Can one electron bind four equal nuclei as a long rectangle, in a π state? Bounding the critical charge with a few certificates

An electron moves around these fixed nuclei, whose positions in bohr are R times these (x, y, z):
  1: charge 1 at (1, 0.5, 0)
  2: charge 1 at (1, −0.5, 0)
  3: charge 1 at (−1, 0.5, 0)
  4: charge 1 at (−1, −0.5, 0)
E(R) is the lowest level that is odd in z. In atomic units, without the constant repulsion between the nuclei, H = −∇²/2 + V, where V is the sum over the nuclei of −(charge)/(distance from the nucleus). The lowest such state is χ = z times a positive function, as it has no nodes beyond those that its symmetry forces. Since ∇²χ = 0, ∇²(χf) = χΔf, where Δf = ∇²f + 2∇χ·∇f/χ.

The nuclei repel with an energy C/R, where C, the sum of their inverse distances at R = 1, is just over 3.894. If every nucleus has charge Z ≤ 2 instead, and all distances are divided by Z, the total energy is Z²(E(R) + ZC/R). An atom and bare nuclei far apart have −Z²/8 in this symmetry. So the shape is bound only if
  ZC < −R(E(R) + 1/8).
Variational calculations with many Gaussians find the right side largest near R = 8.1, where E ≈ −0.3780 makes it 2.049 (computed). So the condition can be met up to about Z = 0.526. The task is to prove, without a basis set, that the right side is at most K = 2.1 for every R up to 30.

A few values of R are enough. With lengths in units of R, R²H is the kinetic energy plus R times a fixed potential, so R²E(R) is a minimum of linear functions of R. It is therefore concave, and lies above its chords. It is 0 at R = 0. The claim is that it lies above the parabola −R²/8 − KR. If a proved bound E ≥ e puts it above by a margin
  m = R²(1/8 + e) + KR,
call √(8m) that point's radius. The chord between two points R₁ < R₂ stays above the parabola if R₂ − R₁ is at most the sum of their radii, since the tangent from each point touches the parabola one radius away. So it is enough to cover the range from 0 to 30 with intervals of these radii, the last of them centred at 30 or beyond.

The local energy of φ = χ exp(−S) is
  W = Hφ/φ = V + ΔS/2 − |∇S|²/2.
For any state ψ of this symmetry, integration by parts gives ⟨ψ|H − W|ψ⟩ = ∫|∇ψ − ψ∇φ/φ|²/2 ≥ 0, so E ≥ inf W (Barta's inequality). Here S must be finite inside the region. It may have cusps, but no kink across a surface, which would add a delta function to W. “Proved” means that W ≥ the bound was verified for all configurations by interval arithmetic on boxes, with 1/r as a coordinate far away, and with each pole bounded through its coefficient. Proved bounds on E, and their radii, are rounded down.

Terms that are alike share a coefficient, and are written as sums:
  Σ is over all the nuclei
  Σ_K is over the pairs (1, 2) and (3, 4), 1.0R apart
  Σ_L is over the pairs (1, 3) and (2, 4), 2.0R apart
  Σ_M is over the pairs (1, 4) and (2, 3), 2.2R apart
Inside a sum, a is the electron's distance from the first nucleus and b from the second. So |∇a| = 1 and Δa = 4/a, and c = ∇a·∇b is the cosine of the angle between the directions to the two nuclei. Also r² = x² + y² + z².

Each new term in S comes from a scan of simple ones, with constants sized from the charges and the variational calculation at that R. Every candidate in turn is added, with all the coefficients roughly optimized, and one is picked by how much of the gap to the computed E it closes, with a penalty for its length. The other candidates shown are sampled afterwards, favouring those that gain, but leaving out any that beat it or nearly tie.

Round 1. Try R = 2. There E ≈ −0.94 (computed), which would allow a radius of 2.7. With only the term Σ(a), S loses too much of the margin. Try about 13 candidates for another term, including these:
  term | best bound | radius
  ln(Σ(exp(−0.6a))) | −0.974 | 2.5
  ln(Σ(1/(10 + a)²)) | −1.000 | 2.4
  ln(Σ(exp(−0.4a))) | −0.961 | 2.6
Keep ln(Σ(exp(−0.4a))).
With S = 0.07 Σ(a) − 2.3 ln(Σ(exp(−0.4a))), E ≥ −0.97 is proved.
So m = 2²(1/8 − 0.97) + 2.1×2 ≈ 0.820, and the radius is at least 2.5, which reaches from 0 to 4.5. The intervals now reach R = 4.5.

Round 2. Step beyond the intervals by about the last radius, and try R = 7. There E ≈ −0.4170 (computed), which would allow a radius of 1.8. The terms so far give at best −0.448 (computed), which loses too much of the margin. Try about 130 candidates for another term, including these:
  term | best bound | radius
  x²/√(20 + r²) | −0.431 | none
  Σ_M(ln(a² + b²)) | −0.448 | none
  ln(Σ(exp(−0.25a))) | −0.427 | none
  Σ_L(ln(a² + b²)) | −0.448 | none
Keep ln(Σ(exp(−0.25a))). That is still too low, so try about 110 candidates for another term, including these:
  term | best bound | radius
  Σ_M(ln(a + b)) | −0.4257 | none
  Σ(√(50 + a²)) | −0.4228 | 0.93
  Σ_K((a − b)²/(a + b)²) | −0.4259 | none
Keep Σ(√(50 + a²)). That is still too low, so try about 90 candidates for another term, including these:
  term | best bound | radius
  Σ_L((a − b)²/(a + b)²) | −0.4228 | 0.93
  Σ(ln(1 + a)) | −0.4228 | 0.93
  y²/(20 + r²) | −0.4209 | 1.3
  x²y²/(50 + r²)³ | −0.4211 | 1.2
Keep y²/(20 + r²).
With S = −0.063 Σ(a) + 0.22 ln(Σ(exp(−0.4a))) − 3.2 ln(Σ(exp(−0.25a))) + 0.09 Σ(√(50 + a²)) + 0.2y²/(20 + r²), E ≥ −0.4214 is proved.
So m = 7²(1/8 − 0.4214) + 2.1×7 ≈ 0.176, and the radius is at least 1.1, which reaches from 5.9 to 8.1. That leaves a hole between 4.5 and 5.9.

Round 3. Try R = 5, inside the hole. There E ≈ −0.524 (computed), which would allow a radius of 2.0.
With S = −0.071 Σ(a) + 0.3 ln(Σ(exp(−0.4a))) − 4 ln(Σ(exp(−0.25a))) + 0.09 Σ(√(50 + a²)) + 0.1y²/(20 + r²), E ≥ −0.534 is proved.
So m = 5²(1/8 − 0.534) + 2.1×5 ≈ 0.275, and the radius is at least 1.4, which reaches from 3.6 to 6.4. The intervals now reach R = 8.1.

Round 4. Step beyond the intervals by about the last radius, and try R = 9.3. There E ≈ −0.3449 (computed), which would allow a radius of 2.0. The terms so far give at best −0.3487 (computed), which loses too much of the margin. Try about 100 candidates for another term, including these:
  term | best bound | radius
  Σ_M((a − b)⁴) | −0.3477 | 1.5
  Σ_K(ln(50 + (a − b)²)) | −0.3485 | 1.3
  Σ_K(ln(5 + (a − b)²)) | −0.3487 | 1.2
Keep Σ_M((a − b)⁴).
With S = −0.052 Σ(a) + 0.166 ln(Σ(exp(−0.4a))) − 2.7 ln(Σ(exp(−0.25a))) + 0.08 Σ(√(50 + a²)) + 0.22y²/(20 + r²) − 0.0000003 Σ_M((a − b)⁴), E ≥ −0.3479 is proved.
So m = 9.3²(1/8 − 0.3479) + 2.1×9.3 ≈ 0.251, and the radius is at least 1.4, which reaches from 7.9 to 10.7. The intervals now reach R = 10.7.

Round 5. Step beyond the intervals by about the last radius, and try R = 12. There E ≈ −0.2930 (computed), which would allow a radius of 2.8.
With S = −0.023 Σ(a) + 0.05 ln(Σ(exp(−0.4a))) − 2.2 ln(Σ(exp(−0.25a))) + 0.05 Σ(√(50 + a²)) + 0.24y²/(20 + r²) − 0.0000003 Σ_M((a − b)⁴), E ≥ −0.2963 is proved.
So m = 12²(1/8 − 0.2963) + 2.1×12 ≈ 0.533, and the radius is at least 2, which reaches from 10 to 14. The intervals now reach R = 14.

Round 6. Step beyond the intervals by about the last radius, and try R = 16. There E ≈ −0.2482 (computed), which would allow a radius of 4.1.
With S = −0.0007 Σ(a) + 0.02 ln(Σ(exp(−0.4a))) − 2 ln(Σ(exp(−0.25a))) + 0.02 Σ(√(50 + a²)) + 0.2y²/(20 + r²) − 0.00000013 Σ_M((a − b)⁴), E ≥ −0.2512 is proved.
So m = 16²(1/8 − 0.2512) + 2.1×16 ≈ 1.29, and the radius is at least 3.2, which reaches from 12.8 to 19.2. The intervals now reach R = 19.2.

Round 7. Step beyond the intervals by about the last radius, and try R = 22. There E ≈ −0.2134 (computed), which would allow a radius of 5.2.
With S = 0.006 Σ(a) + 0.66 ln(Σ(exp(−0.4a))) − 3 ln(Σ(exp(−0.25a))) + 0.005 Σ(√(50 + a²)) + 0.1y²/(20 + r²) − 0.00000003 Σ_M((a − b)⁴), E ≥ −0.2158 is proved.
So m = 22²(1/8 − 0.2158) + 2.1×22 ≈ 2.25, and the radius is at least 4.2, which reaches from 17.8 to 26.2. The intervals now reach R = 26.2.

Round 8. The end of the range needs a certificate of its own, so try R = 30. There E ≈ −0.1898 (computed), which would allow a radius of 6.1.
With S = 0.006 Σ(a) + 3.78 ln(Σ(exp(−0.4a))) − 8 ln(Σ(exp(−0.25a))) + 0.002 Σ(√(50 + a²)) + 0.08y²/(20 + r²) − 0.000000009 Σ_M((a − b)⁴), E ≥ −0.1913 is proved.
So m = 30²(1/8 − 0.1913) + 2.1×30 ≈ 3.33, and the radius is at least 5.1, which reaches from 24.9 to 35.1. The intervals now reach R = 35.1.

These 8 certificates prove E(R) ≥ −1/8 − 2.1/R for all R ≤ 30. So at none of those sizes can one electron bind this shape if 0.540 ≤ Z ≤ 2, where the lower end is just over K/C. In particular, H₄³⁺ is not bound in this shape and state at any of these sizes.